Lower bounds from spin-reflection positivity for an acyclic C₉H₁₁ non-Kekulé triradical in the Hubbard model

The molecule is C₉H₁₁, with the SMILES [CH2]C(=C)C(=C)C=C([CH2])[CH2]. Its nine carbons, numbered in that order, have one π orbital each, and the eight bonds are 1–2–3, 4–5, 6–7–8, 2–4, 4–6 and 7–9. The Hamiltonian is H = −t Σ hᵢⱼ + U Σ nᵢ↑nᵢ↓, where hᵢⱼ = Σσ (c†ᵢσ cⱼσ + h.c.) hops along a bond. Here t = 1 and U = 2, so energies are in units of t.

E(M) is the lowest energy of this finite lattice model with nine π electrons and Sᶻ = M, that is, with total spin at least M. We certify these energies and the spin gap.

Bounds are rounded outwards (lower ones down, upper ones up), unless marked ≈. Differences and percentages come from the printed numbers.

Atoms 2, 5, 6, 8 and 9 form one sublattice, against four in the other, and we start from half the difference, M = 1/2. Exchange particles and holes for the down spins, with a sign on one sublattice. A state becomes a 126×126 matrix W, indexed by the occupations a of five up electrons and b of five down holes. H acts as L(W) = TW + WT + D∘W, where T is the spinless hopping, ∘ multiplies entries, and D(a, b) = 10 − 2a·b. The cross term is minus a Gram matrix.

Replacing a Hermitian W by |W| can't raise that term and changes no other, so some lowest state has W₀ ⪰ 0 (Lieb). If W ≻ 0 and L(W) ⪰ eW, then E(1/2) tr(W₀W) = tr(W₀L(W)) ≥ e tr(W₀W). This matrix form of Barta's bound needs only 126×126 factorizations for 15,876 amplitudes. The Hückel levels are ±2.117, ±1.640, ±0.911 and 0 (three times). W = 1 has L(W) = 2T, so the lowest five give e ≈ 2×(−4.668) = −9.336. The best determinant found gives −5.89940 and a converged Lanczos vector −6.26888. Errors below are measured from the latter, as shares of the correlation energy between the two, 0.36948.

The matrix exp(−βT) is a projected spin-density-wave state, and multiplying its entries by exp(−gD), a Gutzwiller factor, keeps it positive. With tr W² = 1 and δ = 10⁻⁷ added to the diagonal, the largest e and the Rayleigh quotient bracket E(1/2) (a dash is below −100):

β | g = 0 | g = 0.05 | g = 0.1 | g = 0.2 | g = 0.3
0.3 | [−7.5, −4.0] | [−7.6, −3.8] | [−7.7, −3.5] | [−8.0, −3.0] | [−8.2, −2.6]
0.5 | [−6.89, −5.31] | [−6.99, −5.1] | [−7.11, −4.9] | [−7.4, −4.4] | [−7.6, −3.8]
0.7 | [−15.3, −5.81] | [−7.06, −5.75] | [−6.77, −5.63] | [−7.00, −5.2] | [−7.26, −4.7]
1.5 | [–, −5.91] | [−33, −6.07] | [−12.9, −6.175] | [−6.59, −6.171] | [−6.73, −5.91]
3 | [–, −5.68] | [−47, −5.90] | [−22, −6.07] | [−11.8, −6.195] | [−10.1, −6.06]
10 | [–, −5.60] | [−63, −5.83] | [−41, −6.01] | [−35, −6.15] | [−38, −6.05]

The best lower bound here, at β = 1.5 and g = 0.2, errs by 87%, and the best upper bound, at β = 3 and g = 0.2, by 20%. The latter state's own lower bound is worse than that of W = 1. Lanczos vectors grown from W = 1 needn't be positive, so δ is tuned for their lower bounds.

steps | least eigenvalue of W | δ | E(1/2) ≥ | error | E(1/2) ≤ | error
4 | −0.02 | 0.03 | −7.09 | 222% | −5.661 | 165%
8 | −0.004 | 0.03 | −6.63 | 98% | −6.244 | 6.7%
12 | −2×10⁻⁴ | 0.01 | −6.54 | 73% | −6.2645 | 1.2%
16 | −5×10⁻⁵ | 0.003 | −6.326 | 15% | −6.2654 | 0.94%
24 | −7×10⁻⁵ | 0.01 | −6.54 | 73% | −6.2670 | 0.51%
32 | −9×10⁻⁵ | 0.001 | −6.334 | 18% | −6.26874 | 0.038%

After 79 Lanczos steps, W's eigenvalues begin 0.766, 0.413, 0.337, 0.151 and 0.146. With δ = 10⁻⁷ it proves −6.26889 ≤ E(1/2) ≤ −6.26888, in 0.1 s. Other sectors go the same way.

M | size of W | free electrons | E(M) ≥ | E(M) ≤ | E(M) − E(M − 1)
1/2 | 126 | −9.336 | −6.2689 | −6.2688 | –
3/2 | 84 | −9.336 | −6.2388 | −6.2387 | [0.0300, 0.0302]
5/2 | 36 | −7.514 | −5.0954 | −5.0953 | [1.1433, 1.1435]
7/2 | 9 | −4.234 | −2.8230 | −2.8229 | [2.2723, 2.2725]
9/2 | 1 | 0.000 | 0.0000 | 0.0000 | [2.8229, 2.8230]

So the ground state is a doublet, and the lowest state of higher spin is 0.0300 to 0.0302 above it, against 0.000 for free electrons.